One electron on the bare nuclei of C₂H₃NO₄ (SMILES O=C(O)C[N+](=O)[O-])

The 10 nuclei of C₂H₃NO₄ are fixed by this idealized Z-matrix, in bohr and degrees:
O1
C2 O1 2.3
O3 C2 2.55 O1 119
C4 C2 2.8 O1 129 O3 180
N5 C4 2.8 C2 107 O1 0
O6 N5 2.35 C4 117 C2 −90
O7 N5 2.35 C4 117 C2 90
H8 O3 1.85 C2 104 O1 0
H9 C4 2.05 C2 111 O1 −120
H10 C4 2.05 C2 111 O1 120
One nonrelativistic electron in ℝ³ has H = −½Δ − Σ Zᵢ/rᵢ in atomic units. We enclose the deepest levels of this ion, C₂H₃NO₄⁵³⁺.

Bounds are rounded outwards (lower ones down, upper ones up). Percentages come from the printed numbers.

Near a nucleus Z, the other 9 attract by Φ + U₁ + U₂ + …, where the multipole Uₗ has the angular mean square (Mₗrˡ)²/(2l+1), so M₁ is the field. Its 1s level should be near e = −Z²/2 − Φ. Distances are shown rounded, but all sums use them unrounded.
O1: Φ = 6/2.3 + 8/4.18 + 6/4.61 + 7/5.14 + 2×8/6.08 + 1/4.12 + 2×1/5.92 ≈ 10.397, so e ≈ −42.397. The fields, 1.1 from C2, 0.46 from O3, 0.28 from C4, 0.26 from N5 and 5 more, combine to M₁ = 2.17; M₂ = 0.583 and M₃ = 0.219.
C2: Φ = 8/2.3 + 8/2.55 + 6/2.8 + 7/4.50 + 2×8/5.79 + 1/3.49 + 2×1/4.02 ≈ 13.861, so e ≈ −31.861. The fields, 1.5 from O1, 1.2 from O3, 0.77 from C4, 0.35 from N5 and 5 more, combine to M₁ = 0.466; M₂ = 0.812 and M₃ = 0.455.
O3: Φ = 8/4.18 + 6/2.55 + 6/4.44 + 7/6.81 + 2×8/8.06 + 1/1.85 + 2×1/4.99 ≈ 9.573, so e ≈ −41.573. The fields, 0.92 from C2, 0.46 from O1, 0.30 from C4, 0.29 from H8 and 5 more, combine to M₁ = 1.92; M₂ = 0.486 and M₃ = 0.198.
C4: Φ = 8/4.61 + 6/2.8 + 8/4.44 + 7/2.8 + 2×8/4.40 + 1/5.97 + 2×1/2.05 ≈ 12.963, so e ≈ −30.963. The fields, 0.89 from N5, 0.77 from C2, 0.41 from O6, 0.41 from O7 and 5 more, combine to M₁ = 1.50; M₂ = 0.355 and M₃ = 0.270.
N5: Φ = 8/5.14 + 6/4.50 + 8/6.81 + 6/2.8 + 2×8/2.35 + 1/7.995 + 2×1/3.996 ≈ 13.640, so e ≈ −38.140. The fields, 1.4 from O6, 1.4 from O7, 0.77 from C4, 0.30 from O1 and 5 more, combine to M₁ = 0.508; M₂ = 0.798 and M₃ = 0.507.
O6 and O7: Φ = 8/6.08 + 6/5.79 + 8/8.06 + 6/4.40 + 7/2.35 + 8/4.19 + 1/9.12 + 1/4.69 + 1/5.99 ≈ 10.088, so e ≈ −42.088. The fields at O6, 1.3 from N5, 0.46 from O7, 0.31 from C4, 0.22 from O1 and 5 more, combine to M₁ = 2.34; M₂ = 0.666 and M₃ = 0.240.

Cutting space into disjoint balls and their exterior, with Neumann conditions, lowers every level. For a nucleus alone in a ball of radius d, the slopes of hydrogen's regular s and p solutions at Zd give floors, in units of Z²: O (d = 0.7) has its first two levels above −0.503×64 and −0.181×64; N (d = 0.8) has its first two levels above −0.503×49 and −0.181×49; C (d = 0.8) has its first two levels above −0.509×36 and −0.193×36; H (d = 0.5) has no level under −3.056. In N5's ball the others attract by at most Σ Z/(distance − 0.8) ≈ 8/4.34 + 6/3.70 + 8/6.01 + 6/2 + 2×8/1.55 + 1/7.20 + 2×1/3.20, which rounds up to 18.9. The exterior's potential is harmonic, so it is lowest on some ball's surface. For each ball, here are that attraction, the floors under its first two levels, and the floor under the potential on its surface.
ball | others | first | second | surface
O1 | 12.9 | −45.1 | −24.5 | −24.4
C2 | 19.0 | −37.4 | −26.0 | −26.5
O3 | 11.9 | −44.1 | −23.5 | −23.4
C4 | 17.1 | −35.5 | −24.1 | −24.6
N5 | 18.9 | −43.6 | −27.8 | −27.7
O6, O7 | 12.5 | −44.7 | −24.1 | −24.0
H9 (the worst H) | 14.8 | −17.9 | – | −16.8
So at most 7 levels lie under ρ = −27.8, set by N5's second level, and the ground energy is at least −45.1, against −1458 for the united atom.

With that count, Temple's lower bound lies about σ²/(−27.8 − e) under the energy of a trial function with variance σ². A plain 1s has σ² ≈ M₁²/Z² + 9M₂²/2Z⁴ + 45M₃²/Z⁶. The factor 1 + Σ Uₗ(1/(lZ²) + r/((l+1)Z)), over l ≤ L, cancels those multipoles and gains about 9M₁²/4Z⁴ + 15M₂²/2Z⁶ + 525M₃²/8Z⁸.
O1: σ² ≈ 2.17²/64 + 0.583²/910 + 0.219²/5825 ≈ 0.074, and with every remainder bounded it is at most 0.074, costing 0.074/14.6 = 0.0051. Polarizing gains 0.0026 + 9.7×10⁻⁶ + 1.9×10⁻⁷, and leaves σ² ≤ 0.00061, 6.6×10⁻⁵, 5.3×10⁻⁵ for L = 1, 2, 3.
C2: σ² ≈ 0.466²/36 + 0.812²/288 + 0.455²/1037 ≈ 0.0085, and with every remainder bounded it is at most 0.0088, costing 0.0088/4.06 = 0.0022. Polarizing gains 0.00038 + 0.00011 + 8.1×10⁻⁶, and leaves σ² ≤ 0.0027, 0.00028, 3.6×10⁻⁵ for L = 1, 2, 3.
O3: σ² ≈ 1.92²/64 + 0.486²/910 + 0.198²/5825 ≈ 0.058, and with every remainder bounded it is at most 0.059, costing 0.059/13.8 = 0.0043. Polarizing gains 0.0020 + 6.8×10⁻⁶ + 1.5×10⁻⁷, and leaves σ² ≤ 0.00041, 4.3×10⁻⁵, 3.4×10⁻⁵ for L = 1, 2, 3.
C4: σ² ≈ 1.50²/36 + 0.355²/288 + 0.270²/1037 ≈ 0.063, and with every remainder bounded it is at most 0.064, costing 0.064/3.16 = 0.020. Polarizing gains 0.0039 + 2.0×10⁻⁵ + 2.8×10⁻⁶, and leaves σ² ≤ 0.00072, 0.00024, 0.00015 for L = 1, 2, 3.
N5: σ² ≈ 0.508²/49 + 0.798²/534 + 0.507²/2614 ≈ 0.0066, and with every remainder bounded it is at most 0.0067, costing 0.0067/10.3 = 0.00065. Polarizing gains 0.00024 + 4.1×10⁻⁵ + 2.9×10⁻⁶, and leaves σ² ≤ 0.0014, 0.00012, 6.9×10⁻⁶ for L = 1, 2, 3.
O6 and O7: σ² ≈ 2.34²/64 + 0.666²/910 + 0.240²/5825 ≈ 0.086, and with every remainder bounded it is at most 0.087, costing 0.087/14.3 = 0.0061. Polarizing gains 0.0030 + 1.3×10⁻⁵ + 2.3×10⁻⁷, and leaves σ² ≤ 0.00081, 8.8×10⁻⁵, 7.3×10⁻⁵ for L = 1, 2, 3.

Lehmann's method treats the 7 functions together: if (H−λ)(H−ρ) is negative on the span of m of them, m levels lie between λ and ρ. Terms between sites are bounded by Cauchy–Schwarz. This and Ritz's upper bounds take 1.0 s of interval arithmetic. The table has each level's enclosure without polarization, its widths before rounding as L grows, and the best enclosure.
level | near | L=0 | widths at L=1, 2, 3 | best | width/Φ
1 | O1 | [−42.4025, −42.3974] | 4×10⁻⁵, 4×10⁻⁶, 3×10⁻⁶ | [−42.400017, −42.400013] | 4×10⁻⁵%
2 | O6/O7 | [−42.0940, −42.0878] | 6×10⁻⁵, 6×10⁻⁶, 4×10⁻⁶ | [−42.090923, −42.090917] | 6×10⁻⁵%
3 | O6/O7 | [−42.0940, −42.0878] | 6×10⁻⁵, 6×10⁻⁶, 4×10⁻⁶ | [−42.090923, −42.090917] | 6×10⁻⁵%
4 | O3 | [−41.5770, −41.5727] | 3×10⁻⁵, 3×10⁻⁶, 2×10⁻⁶ | [−41.574770, −41.574766] | 4×10⁻⁵%
5 | N5 | [−38.14098, −38.14033] | 0.0001, 1×10⁻⁵, 7×10⁻⁷ | [−38.1406205, −38.1406197] | 6×10⁻⁶%
6 | C2 | [−31.8634, −31.8611] | 0.0007, 7×10⁻⁵, 1×10⁻⁵ | [−31.86171, −31.86169] | 0.0001%
7 | C4 | [−30.984, −30.963] | 0.0002, 7×10⁻⁵, 4×10⁻⁵ | [−30.96728, −30.96722] | 0.0005%

O6 and O7, 4.19 apart, have an element of H − e of at most 3×10⁻⁸ between their functions. Levels 2 and 3 aren't resolved, and differ by at most 6.0×10⁻⁶. The O levels spread over at least 0.825, from O1 up to O3. The C levels spread over at least 0.894, from C2 up to C4. To more digits C4's e is in [−30.9632848, −30.9632847], so level 7 lies between 0.00393 and 0.00400 below it. The balls' −45.1 was 6.4% too low.